Is FHBr⁻ linear or bent?

Let ρ be the departure of the F–H–Br angle of FHBr⁻ from 180°, in radians, and model the bend as motion in a whole plane with radius ρ. In cm⁻¹,

H = −37.4∇² + V, V = 3942ρ² − 561ρ⁴ + 153ρ⁶.

V was fitted to CCSD(T)/def2-TZVPPD energies along a relaxed scan, cut at ρ = 0.6 to suit the fit (rms error 0.7 cm⁻¹), and K = 37.4 comes from the mass-weighted length of that path's inner part; the rounded numbers define H. Its levels E(n, ℓ) have n radial nodes and angular momentum ℓ. Bound γ = 1 − 4[E(0,1) − E(0,0)]/[E(1,0) − E(0,0)], which is −1 for a harmonic linear molecule and +1 for a rigidly bent one. All claims are about this model, not about experiment.

Bounds, including derived ones, are rounded outwards (lower ones down, upper ones up). Slacks come from the printed numbers.

V is lowest at 180°, with harmonic quantum 2√(37.4·3942) = 767.9. Put t = ρ². The uncertainty relation in sector ℓ is ⟨−∇²⟩⟨t⟩ ≥ (ℓ + 1)², so a line under V(t) gives a bound. V exceeds its tangent at t = b by (−561 + 306b + 153t)(t − b)², which is nonnegative only for b ≥ 1.83. For ℓ = 0, b = 1.834 gives −0.69 + 2√(37.4·3428.1242), so E(0,0) ≥ 715. For ℓ = 1, b = 1.834 gives −0.69 + 4√(37.4·3428.1242), so E(0,1) ≥ 1431. For ℓ = 2, b = 1.834 gives −0.69 + 6√(37.4·3428.1242), so E(0,2) ≥ 2147.

From above, the radial function ρ^p exp(−kt) has ⟨tʲ⟩ = (p + 1)…(p + j)/(2k)ʲ and kinetic energy 2Kk(1 + ℓ²/p), or 2Kk at ℓ = 0. For ℓ = 0, p = 0 and k = 5 give kinetic energy 374.0000 and ⟨V⟩ = 394.2000 − 11.2200 + 0.9180, so E(0,0) ≤ 757.898. For ℓ = 1, p = 1 and k = 4.94 give kinetic energy 739.0240 and ⟨V⟩ = 797.9757 − 34.4826 + 3.8074, so E(0,1) ≤ 1506.325. For ℓ = 2, p = 2 and k = 4.89 give kinetic energy 1097.316 and ⟨V⟩ = 1209.202 − 70.383 + 9.814, so E(0,2) ≤ 2245.950.

Barta's bound, the least local energy Hψ/ψ of a nodeless radial function, can follow the shape of V. The function exp(−4.21t)(1 + 0.429t)^(−2) has local energy

(758.173 + 639.962t + 198.491t² − 90.8378t³ + 28.027t⁴ + 28.1583t⁵)/(1 + 0.429t)²,

which dips to 757.659 at t = 0.11. The table gives its minimum, checked by Sturm's theorem, and each bound's slack, which is its distance to the opposite bound in the last row of the final table, relative to the zero-point energy 757.9.

ℓ | Barta's function | bound | slack | slack of the tangent | slack from above
0 | exp(−4.21t)(1 + 0.429t)^(−2) | 757.65 | 0.029% | 5.7% | 0.0033%
1 | ρ exp(−3.223t)(1 + 0.181t)^(−10) | 1505.85 | 0.054% | 9.9% | 0.0083%
2 | ρ² exp(−4.189t)(1 + 0.431t)^(−1.9) | 2245.48 | 0.049% | 13% | 0.013%

E(1,0) has a node, so Barta's bound does not reach it. Write V = −998.784 + 3893.04ρ² + (173.4 + 153ρ²)(ρ² − 2.4)², and replace the square of R = ρ² − 2.4 by RPR ≤ R², where P projects on N states of the oscillator in front (and likewise for ρR, with ρ times those states), as Bazley and Fox do. That lowers every level and leaves a finite matrix. With Ritz values from above, in N + 2 states:

N | E(0,0) | E(0,1) | E(0,2) | E(1,0) | γ | time
1 | [754.8, 757.9] | [1501.4, 1506.3] | [2240.1, 2245.9] | [1354, 2238] | [−4.1, −1.0] | 10 ms
2 | [757.8689, 757.8733] | [1506.2567, 1506.2620] | [2245.8460, 2245.8495] | [2230.6, 2237.3] | [−1.0327, −1.0234] | 10 ms
3 | [757.87294, 757.87323] | [1506.2609, 1506.2620] | [2245.8470, 2245.8495] | [2237.1976, 2237.2030] | [−1.02360, −1.02358] | 10 ms
4 | [757.87322, 757.87323] | [1506.2619, 1506.2620] | [2245.8494, 2245.8495] | [2237.1994, 2237.2030] | [−1.02360, −1.02358] | 10 ms
5 | [757.87322, 757.87323] | [1506.2619, 1506.2620] | [2245.8494, 2245.8495] | [2237.2029, 2237.2030] | [−1.02359, −1.02358] | 10 ms

So in this model FHBr⁻ is close to the linear limit. E(1,0) − E(0,2), which is zero for an oscillator, lies in [−8.6466, −8.6464].

Gaps and ratios use the printed bounds unless stated. Intermediate decimals and uncertified values are each rounded from full precision. The verdict uses the row N = 5.